A particle in a polyomino of 17 squares

· A B C ·
· D E · ·
F G H I J
K L M N ·
O P Q · ·

A to Q are unit squares. Bound the lowest eigenvalue λ of the continuum −∇² in the lettered region, with ψ = 0 on its walls. Which shared edges matter most to the lower bound?

Bounds are rounded outwards (lower ones down, upper ones up). Gaps and losses come from the printed bounds.

Enlarging the region lowers λ, so the enclosing 5×5 box gives λ ≥ π²(1/25 + 1/25) ≥ 0.7895. Rounding it into a disc of the same area 17 also lowers it (Faber–Krahn), so λ ≥ 2.4048²π/17 ≥ 1.068. Along a wall-to-wall chord of length ℓ, the kinetic energy is at least π²/ℓ² per unit probability. Summed over the axis-parallel chords through a point, 1/ℓ² is 1/25 + 1/25 = 2/25 in G and H; 1/25 + 1/16 = 41/400 in L and M; 1/25 + 1/9 = 34/225 in A, B, F, P and Q; 1/16 + 1/9 = 25/144 in K; 1/9 + 1/9 = 2/9 in O; 1/25 + 1/4 = 29/100 in D, E and I; and no less in C, J and N. So λ ≥ 2π²/25 ≥ 0.7895.

The inscribed 3×3 rectangle FGHKLMOPQ gives λ ≤ 2π²/9 ≤ 2.194. A better trial state mixes the normalized ground states of three rectangles, each extended by zero: u₁ on FGHKLMOPQ (3×3, level 2.194), u₂ on ABDEGHLMPQ (2×5, level 2.863) and u₃ on FGHIKLMN (4×2, level 3.085). Where they overlap, (∫uᵢuⱼ, ∫∇uᵢ·∇uⱼ) is (0.593, 0.886) for u₁u₂; (0.722, 1.24) for u₁u₃; (0.626, 0.634) for u₂u₃. These are rounded to the safe side, and ψ = 10u₁ + 6u₂ + 5u₃ has ∫ψ² ≥ 341.92 and ∫|∇ψ|² ≤ 667.953, so λ ≤ 1.954.

Hersch's method gives each shared edge its own number p, and adds p∫ψ² over that edge to the energy on one side and −p∫ψ² on the other, which changes nothing in total. Each square then separates into intervals with these Robin coefficients at their ends (∞ at walls), and λ is at least the lowest square's level. The table gives each interval's two coefficients and its ground state, with rounded constants and coordinates measured within the square, and adds up the exact levels, each rounded down.

square | x ends: ground state | y ends: ground state | level ≥
A | (∞, −0.05): sin(1.54x) | (−1.27, ∞): sinh(0.925(1−y)) | 2.366 − 0.856 = 1.510
B | (0.05, 2.91): sin(1.22(1−x) + 0.40) | (−0.99, ∞): sin(0.173(1−y)) | 1.478 + 0.029 = 1.507
C | (−2.91, ∞): sinh(2.89(1−x)) | (∞, ∞): sin(πy) | −8.365 + 9.869 = 1.504
D | (∞, −0.02): sin(1.56x) | (−1, 1.27): sinh(0.960(1−y) + 0.99) | 2.427 − 0.922 = 1.505
E | (0.02, ∞): sin(1.58(1−x)) | (−1, 0.99): cosh(1.00(1−y) + 2.6) | 2.507 − 1.004 = 1.503
F | (∞, −1.2): sinh(0.790x) | (−0.16, ∞): sin(1.46(1−y)) | −0.625 + 2.136 = 1.511
G | (1.2, 0.06): cos(0.959x − 0.90) | (−0.12, 1): cos(0.763y + 0.16) | 0.919 + 0.582 = 1.501
H | (−0.06, 1.24): cos(0.884x + 0.068) | (−0.02, 1): cos(0.845y + 0.024) | 0.781 + 0.714 = 1.495
I | (−1.24, 2.91): sinh(1.13(1−x) + 0.41) | (0.16, ∞): sin(1.67(1−y)) | −1.281 + 2.777 = 1.496
J | (−2.91, ∞): sinh(2.89(1−x)) | (∞, ∞): sin(πy) | −8.365 + 9.869 = 1.504
K | (∞, −0.74): sin(0.861x) | (0.74, 0.16): cos(0.879y − 0.70) | 0.740 + 0.773 = 1.513
L | (0.74, 0.15): cos(0.873x − 0.70) | (0.75, 0.12): cos(0.858y − 0.72) | 0.762 + 0.735 = 1.497
M | (−0.15, 1.2): sin(0.798(1−x) + 0.59) | (1.18, 0.02): cos(0.927y − 0.91) | 0.636 + 0.858 = 1.494
N | (−1.2, ∞): sinh(0.790(1−x)) | (∞, −0.16): sin(1.46y) | −0.625 + 2.136 = 1.511
O | (∞, −0.73): sin(0.876x) | (∞, −0.74): sin(0.861y) | 0.767 + 0.740 = 1.507
P | (0.73, 0.19): cos(0.894x − 0.68) | (∞, −0.75): sin(0.845y) | 0.799 + 0.713 = 1.512
Q | (−0.19, ∞): sin(1.44(1−x)) | (∞, −1.18): sinh(0.748y) | 2.072 − 0.560 = 1.512

Hence λ ≥ 1.494, set by M. Subdividing tightens this. Each row below uses the optimal p on its grid for the lower bound, and Rayleigh–Ritz with piecewise biquadratic functions for the upper one. Graded parts grow as 1:3:5:… from both ends.

parts per side | numbers p | functions | lower | upper | gap/upper | time
1 | 23 | 47 | 1.501 | 1.628 | 7.8% | 20 ms
2 equal | 114 | 229 | 1.548 | 1.614 | 4.1% | 50 ms
4 equal | 500 | 1001 | 1.577 | 1.609 | 2.0% | 70 ms
8 equal | 2088 | 4177 | 1.593 | 1.607 | 0.87% | 0.3 s
8 graded | 2088 | 4177 | 1.5983 | 1.6054 | 0.44% | 0.3 s
16 graded | 8528 | 17057 | 1.6031 | 1.6052 | 0.13% | 1.2 s

The certificate's 1.494 closes 79% of the gap between Faber–Krahn's 1.068 and the upper bound 1.6052.

The undivided squares give 1.501 with optimal p. Here one edge at a time is held at p = 0, a plain Neumann cut, and the others are re-optimized.

edge | size of its best p | λ ≥ | loss
F–G | 1.20 | 1.354 | 0.147
H–I | 1.24 | 1.362 | 0.139
M–Q | 1.18 | 1.367 | 0.134
M–N | 1.20 | 1.374 | 0.127
D–G | 1.01 | 1.387 | 0.114
E–H | 1.00 | 1.390 | 0.111
L–P | 0.76 | 1.399 | 0.102
K–L | 0.75 | 1.400 | 0.101
I–J | 2.91 | 1.479 | 0.022
K–O | 0.74 | 1.480 | 0.021
O–P | 0.73 | 1.481 | 0.020
A–D | 1.28 | 1.483 | 0.018
B–E | 0.99 | 1.487 | 0.014
L–M | 0.15 | 1.492 | 0.009

No other edge costs more than the last row. The largest p, 2.91 at B–C (tied with one other), isn't the most needed: its two squares hold 0.3% of the best trial state, and those of F–G hold 20%.